Boundary terms in a cluster bound for the Kondo lattice model on the sawtooth chain at n = 7/4

Spin-½ electrons move on an infinite one-dimensional lattice with sites A and B in each cell. Each site i also has a localized spin ½, labelled i′. Each cell's bonds, with the far end's cell offset in brackets, are of two types:
  α (base): A–A(1), with t = 1
  β (teeth): A–B, B–A(1), with t = 0.7
Coordination numbers are 4 for A, and 2 for B.

  H = −Σ_bonds t T_ij + Σ_sites J_K S_i·S_i′,

with T_ij = Σ_σ (c†_iσ c_jσ + h.c.), n_i = n_i↑ + n_i↓ and S_i the spin at i. Here J_K = 1. There are n = 7/4 electrons per site, or 7/2 per cell, and e is the ground-state energy per site.

Take the cluster A0 A1 B1, with sites numbered 1 to 3 in that order. Sites are named by position, so B1 is site B of cell 1. Which equalities between the means of equivalent operators raise its lower bound on e most, starting from equal weights?

Bounds are rounded outwards (lower ones down, upper ones up), and a tiny safety margin can shift even round values. Gaps and percentages come from the printed numbers.

Averaging a ground state over the lattice's symmetries keeps its energy and gives equivalent terms equal means. So if a cluster operator h has the same total coefficient, for each type of term, as one cell of H − μ Σ n_i, then 2e − 3.5μ = ⟨h⟩, which is at least the lowest level λ of h over all sectors of particle number and Sᶻ. Each bound has its own best μ, and a cluster's means refer to a mixture of the lowest states of h with the right density. The cluster has the bonds α 12, β 23. Equal weights give
  h = −T_12 − 1.4 T_23 + 0.5(S_1·S_1′ + S_2·S_2′) + S_3·S_3′ − μ[0.5(n_1 + n_2) + n_3],
and e ≥ −0.8260 at μ ≈ 3.30. The largest sector has 56 states. Some of the means that should agree are (uncertified)
  S_1·S_1′ −0.099, S_2·S_2′ −0.335;
  n_1 1.758, n_2 1.479.

Upper bounds come from trial states. Uncorrelated sites, filled at random so as to minimize just the on-site terms, have energy −0.1875. A Fermi sea among frozen local spins (hardly any net spin) gives e ≤ −0.4814. Matrix-product states of bond dimension 16, 40 and 100 give e ≤ −0.5301, −0.5319 and −0.5322, the last with Sᶻ = 3/4 per cell. A gap is the distance from a lower bound to −0.5322, relative to the energy −0.1875 + 0.5322 = 0.3447 gained over the uncorrelated sites.

If operators F and G are equivalent in the lattice, a multiple of F − G may be added to h, and the best one forces ⟨F⟩ = ⟨G⟩. We write d_i = n_i↑ n_i↓. For the five types of operator whose means disagree most, among simple ones on up to three orbitals, imposing just the most violated relation gives
  n_2 S_1·S_1′ − n_1 S_2·S_2′, with mean 0.473: e ≥ −0.8141;
  n_1 − n_2, with mean 0.279: e ≥ −0.8011;
  d_1 − d_2, with mean 0.279: e ≥ −0.8011;
  n_2 d_1 − n_1 d_2, with mean 0.280: e ≥ −0.8011;
  d_2 S_1·S_1′ − d_1 S_2·S_2′, with mean 0.236: e ≥ −0.8141.
Each step below makes such trials and keeps the best, reoptimizing all coefficients. An arrow is a translation, and ~ another symmetry.
step | F | G | their sites | ⟨F⟩, ⟨G⟩ before | both after | lower bound | its rise as a share of the starting gap
1 | n_1 | n_2 | A0 → A1 | 1.758, 1.479 | 1.598 | −0.8011 | 8.5%
2 | n_1 S_2·S_2′ | n_2 S_1·S_1′ | A0 A1 ~ A1 A0 | −0.434, −0.462 | −0.448 | −0.8010 | 0.03%
3 | n_1 S_1′·S_2 | n_2 S_1·S_2′ | A0 A1 ~ A1 A0 | −0.313, −0.331 | −0.323 | −0.8005 | 0.2%

Steps 2 and 3 bring in operators that h did not contain. Rounded to three decimals, the final certificate, at μ = 3.202, adds to h
  0.595(n_1 − n_2) + 0.148(n_1 S_2·S_2′ − n_2 S_1·S_1′) + 0.114(n_1 S_1′·S_2 − n_2 S_1·S_2′).
With 0, 1, 2, … electrons the lowest levels are about 0.00, −4.81, −8.68, −10.80, −12.40, −12.808, −12.808. The proved minimum gives e ≥ [−12.8081 + 3.202 × 3.5]/2 ≥ −0.8006. A separate certificate, not shown, has less rounded coefficients, and its own minimum over all particle numbers gives −0.8005.

Optimizing the weights of H's terms imposes 2 relations and gives −0.8010. Whole families (on any orbitals, primed or not), with X_ij = Σ_σ (c†_iσ c_jσ + h.c.) n_i,−σ and S_ij = ½ c†_i σ c_j + h.c. (σ being the Pauli matrices), add to that:
family | more relations | lower bound | share of that gap closed
+ S_i·S_j | 1 | −0.8005 | 0.2%
+ S_k·S_ij | 1 | −0.8005 | 0.2%
+ n_k S_i·S_j | 3 | −0.8005 | 0.2%
+ d_k S_i·S_j | 3 | −0.8005 | 0.2%
+ the families on up to two orbitals together | 4 | −0.8005 | 0.2%
+ the families on up to three orbitals together | 11 | −0.8005 | 0.2%
The single families' largest mismatches at the optimized weights are S_1′·S_2 −0.157 against S_1·S_2′ −0.166; S_2′·S_12 0.391 against S_1′·S_12 0.380; n_1 S_1′·S_2 −0.313 against n_2 S_1·S_2′ −0.331; d_1 S_1′·S_2 −0.157 against d_2 S_1·S_2′ −0.166.
The families d_i, X_ij and n_i d_j, with three relations in all, gain next to nothing alone and have no row. The last row took <0.1 s from a warm start, and the three chosen relations reach 100% of its gain over their starting point.

The gap 0.2683 of the best bound splits among the terms of H by the difference of their uncertified means:
term | coefficient per site | mean in the bound | in the best trial state | part of the gap
S_i·S_i′ on A | 0.5 | −0.2248 | −0.2439 | −0.0096
S_i·S_i′ on B | 0.5 | −0.0381 | −0.0208 | 0.0087
T_ij on α bonds | −0.5 | 0.7921 | 0.6550 | 0.0686
T_ij on β bonds | −0.7 | 0.3900 | 0.1033 | 0.2007
These approximate parts add up to 0.2684.

Result: −0.8005 ≤ e ≤ −0.5322, a gap of 78%. The lower bound comes from the separate certificate for step 3. The best mean-field energy found, −0.4814, is too high by 0.0508 to 0.3191.